Two bosons and an impurity in a one-dimensional trap

Two identical bosons A of mass 4 and an atom B of mass 1 move on a continuous line, each in a harmonic trap with ħ = ω = 1. Pairs repel by gδ(x − x′), with g(AA) = 0 and g(AB) = 0.5. E is the second level of odd parity of the internal motion, without the centre of mass's ½.

Bounds are rounded outwards (lower ones down, upper ones up). Gaps come from the printed numbers.

In mass-scaled coordinates this is a plane oscillator, where a pair of reduced mass μ makes a δ line of strength γ = g√μ: 0.5√(4/5) = 0.44721 for AB. Each ordering fills a wedge of angle φ, with cos²φ = 2 × (4/5)/4² = 1/10 (71.565°) for AAB and cos²φ = (4/5) × (4/5)/1² = 16/25 (36.870°) for ABA. Free levels are 2, 4, 4, 6, 6, 6, 8, 8, …, and hard cores on all three pairs give 3 + 180°/71.565° in AAB, so 4 ≤ E ≤ 5.516.

In the free states with (3, 0) and (1, 2) quanta along and across AA, √π V = 2 × 0.44721 × [[49/400, −0.1169], [−0.1169, 31/80]] ≈ [[0.110, −0.105], [−0.105, 0.347]], with eigenvalues 0.070 and 0.387, so first order estimates 4 + 0.070/√π = 4.039.

Weinstein weakens each line by letting it act on only n Hermite modes. With G their free resolvent, each negative eigenvalue of 1/γ + G(ε) is a level lifted above ε. One mode for each line lifts this level by less than 0.01.

Rayleigh–Ritz with polynomials in each wedge's polar coordinates gives upper bounds. Gaps are relative to the shift from 4, about 0.0338.
n | trial functions | lower | upper | gap | time
1 | hard cores | 4.00 | 5.52 | 4497% | 30 ms
2 | 12 | 4.03 | 4.20 | 503% | 30 ms
4 | 40 | 4.0338415 | 4.0338500 | 0.025% | 40 ms
8 | 84 | 4.0338482 | 4.0338494 | 0.0036% | 50 ms
16 | 180 | 4.03384915 | 4.03384932 | 0.00050% | 0.13 s
So 4.03384915 ≤ E ≤ 4.03384932.

The same methods enclose the other low levels of this symmetry.
level | free | bounds (lower at n = 8) | all cores hard
lowest | 2 | [2.041875, 2.041877] | 1 + 180°/71.565° ≈ 3.515 in AAB
third | 4 | [4.179006, 4.179007] | 1 + 360°/71.565° ≈ 6.030 in AAB
fourth | 6 | [6.029248, 6.029251] | 5 + 180°/71.565° ≈ 7.515 in AAB
fifth | 6 | [6.150925, 6.150926] | 3 + 360°/71.565° ≈ 8.030 in AAB
sixth | 6 | [6.253925, 6.253926] | 1 + 540°/71.565° ≈ 8.546 in AAB

Scaling all couplings:
g(AB) | lower at n = 16 | upper
0.05 | 4.0038854 | 4.0038855
0.25 | 4.0182242 | 4.0182244
1 | 4.0593246 | 4.0593258
5 | 4.151329 | 4.151383